Weighted clusters for the spin-1/2 Heisenberg model on a four-coordinated tetragonal net, J = (−0.5, 1)

Spins 1/2 sit on an infinite four-coordinated tetragonal net. Its 3D cell has four sites (A1 to A4), and A4(1,0,2) is A4 shifted by (1,0,2) cells. Each cell's eight bonds form two symmetry classes:
class 1, J₁ = −0.5: A1–A3, A1–A4(1,0,2), A2–A3(0,−1,1), A2–A4(1,−1,0) (making chains)
class 2, J₂ = 1: A1–A2, A1–A2(0,0,1), A3–A4, A3–A4(0,0,1) (making chains)
H = Σ J Sᵢ·Sⱼ counts each bond once, with ħ = 1. Bound the ground-state energy per site, e.

Bounds are rounded outwards (lower ones down, upper ones up). Unless stated otherwise, gaps and percentages come from the printed numbers.

Let c₁, c₂ be the means of ⟨S·S⟩ over each class. Then e = −0.5 c₁ + c₂. Adding angular momenta shows −c₁ ≥ −1/4 on a bond and 2c₂ ≥ −1 on a two-arm star (A1, A2, A2(0,0,1)). Multiplying by 0.5 and 0.5 and summing gives e ≥ −0.6250.

Any state bounds e from above. These repeat a unit along the given cell vectors, perhaps with commuting or disjoint gates on top, so that interval arithmetic can evaluate them on the infinite lattice.
optimized unit | repeated by | e ≤
eight unentangled spins | (1,1,0) (1,−1,0) (0,0,1) | −0.375 + 10⁻⁶
eight spins with 16 commuting gates exp(−iθSᶻSᶻ), one a bond, in local axes | (1,1,0) (1,−1,0) (0,0,1) | −0.4815
two 12-site clusters | (1,1,0) (1,−1,0) (0,0,3) | −0.4728
two 12-site clusters joined by six 4-site gates | (1,1,0) (1,−1,0) (0,0,3) | −0.4916

For Anderson's cluster bound, spread one cell's total couplings, −2 for c₁ and 4 for c₂, over the matching terms in a cluster, to make an operator W. Averaged over its symmetry copies, ⟨W⟩ = 4e in the ground state, so e ≥ λ/4 for its lowest eigenvalue λ. The weights can be tuned, and other terms added with weights that cancel over equivalent places, since neither changes that average. These are six of 47 clusters tried with tuned weights, each the best trade-off of bound and simplicity in its size range, except V, picked as a weaker contrast:
I, a class-1 bond with four of its six neighbours: A1, A3, A2, A4(0,0,1), A4, A2(0,0,1)
II, A1 with its four neighbours and two further sites: A1, A2, A2(0,0,1), A3, A4(1,0,2), A1(0,0,1), A1(0,0,−1)
III, A1 with its four neighbours and six further sites: A1, A2, A2(0,0,1), A3, A4(1,0,2), A1(0,0,1), A1(0,0,−1), A4(0,0,1), A3(1,0,1), A4, A3(1,0,2)
IV, a class-1 bond with its six neighbours and four further sites: A1, A3, A2, A4(0,0,1), A4, A2(0,0,1), A2(0,1,−1), A4(1,0,2), A1(0,0,−1), A3(0,0,1), A1(0,0,1), A3(0,0,−1)
V, A1 with its four neighbours and eight further sites: A1, A2, A2(0,0,1), A3, A4(1,0,2), A1(0,0,1), A1(0,0,−1), A3(0,−1,1), A4(1,−1,1), A4(0,0,1), A3(1,0,1), A2(0,1,−1), A2(0,1,2)
VI, a class-1 bond with its six neighbours and six further sites: A1, A3, A2, A4(0,0,1), A4, A2(0,0,1), A2(0,1,−1), A4(1,0,2), A1(0,0,−1), A3(0,0,1), A1(0,0,1), A3(0,0,−1), A1(−1,0,−1), A3(0,−1,1)

The table has certified lower bounds on e, with the number of free weights in brackets. The gap is from a row's best bound to the best trial state's energy, relative to that energy's magnitude, 0.4916.
cluster | sites | bonds by class | equal weights | tuned weights | added pair terms | added four-site terms | gap | seconds
I | 6 | 1+4 | −0.5619 | −0.5619 (1) | none free | none free | 14% | 0.1
II | 7 | 2+4 | −0.5795 | −0.5439 (1) | −0.5421 (2) | none free | 10% | <0.1
III | 11 | 2+8 | −0.5728 | −0.5384 (3) | −0.5343 (10) | −0.5336 (34) | 8.5% | 2
IV | 12 | 5+8 | −0.5579 | −0.5312 (5) | −0.5249 (14) | not run | 6.8% | 0.8
V | 13 | 6+6 | −0.6246 | −0.5424 (4) | −0.5321 (15) | not run | 8.2% | 3
VI | 14 | 7+8 | −0.5598 | −0.5312 (6) | −0.5248 (19) | not run | 6.8% | 5
On VI, tuned weights close 42% of the gap from −0.5598 and added pair terms 9.4%. The 12 sites of IV beat the 13 of V by 0.0072.

Number the sites of IV from 1 to 12. Each row's terms share its weight evenly.
for | terms | equal weight | mean in a ground state of that W | tuned weight
c₁ | 1–2 | −0.4 | 0.184 | −1.4
c₁ | 1–8, 2–7 | −0.8 | 0.211 | −0.6
c₁ | 9–12, 10–11 | −0.8 | 0.161 | 0
c₂ | 1–3, 2–4 | 1 | −0.351 | 1.5
c₂ | 1–6, 2–5 | 1 | −0.351 | 1.5
c₂ | 3–9, 4–10 | 1 | −0.579 | 0.5
c₂ | 5–12, 6–11 | 1 | −0.579 | 0.5
Equal weights let c₂ be −0.579 on 3–9 but −0.351 on the equivalent 1–6. Tuning gives these two terms the weights 0.25 and 0.75, and both means become −0.440 in a mixture of the tuned W's lowest states. For total Sᶻ = 0, 1, 2, 3, 4, W's lowest levels are −2.1250, −2.1250, −2.1250, −1.8329, −1.4993, and no other sector goes below the least of them. With these rounded weights, interval Cholesky factorization proves W ≥ −2.1251, so e ≥ −0.5313. The table's −0.5312 comes from a separate certificate, with the weights tuned to seven decimals.

That optimum still tells apart operators that the lattice makes equivalent. Added terms equalize the sets (a), (b) and (c) in turn, each the best of up to four tried, using four of the nine further free weights.
set | added terms | mean just before its turn | weight
(a) | S·S on 1–12, 2–11 | 0.157 | −0.2
(a) | S·S on 7–10, 8–9 | 0.229 | 0.2
(b) | S·S on 1–10, 2–9 | 0.152 | −0.2
(b) | S·S on 7–12, 8–11 | 0.217 | 0.2
(c) | S·S on 1–9, 2–10 | 0.213 | −0.43
(c) | S·S on 1–11, 2–12 | 0.213 | −0.43
(c) | S·S on 3–6, 4–5 | 0.220 | 0.86
The seven earlier weights are now −1.17, −0.97, 0.14, 1.71, 1.71, 0.29, 0.29. With this rounding, W ≥ −2.1026, so e ≥ −0.5257, a gain of 0.0056. With unrounded weights, the three steps bring 54%, 33% and 13% of the gain. The table's −0.5249 comes from a separate certificate, with all 14 free weights tuned to seven decimals.

The best lower bound is the table's entry for VI with added pair terms, whose certificate isn't printed. So −0.5248 ≤ e ≤ −0.4916, which is 0.1166 to 0.1498 below the unentangled state's −0.375. Quantum Monte Carlo on 768 sites at temperature 1/40 gives an uncertified −0.4967 ± 0.0001, 85% of the way from the lower bound to the upper.
uncertified mean | optimum of cluster VI | best trial state | difference × coefficient in e
c₁ | 0.1788 | 0.1551 | 0.0119
c₂ | −0.4354 | −0.4141 | 0.0213
The last column adds up to 0.0332, which is cluster VI's gap.

Retuning cluster IV, without added terms, at other values of J₁ gives these bounds, beside its uncertified means:
J₁ | e ≥ | c₁ | c₂
−1.1 | −0.6553 | 0.22 | −0.41
−0.9 | −0.6116 | 0.21 | −0.42
−0.7 | −0.5699 | 0.20 | −0.43
−0.3 | −0.4977 | 0.15 | −0.45
−0.1 | −0.4731 | 0.09 | −0.46
0.3 | −0.5148 | −0.23 | −0.45
Used as a trial state at another J₁, the original ground state has energy e + (c₁)(J₁ + 0.5), which can't be below that row's bound. Since e ≤ −0.4916, J₁ = −0.1 gives c₁ ≥ (−0.4731 + 0.4916)/0.4 ≥ 0.046.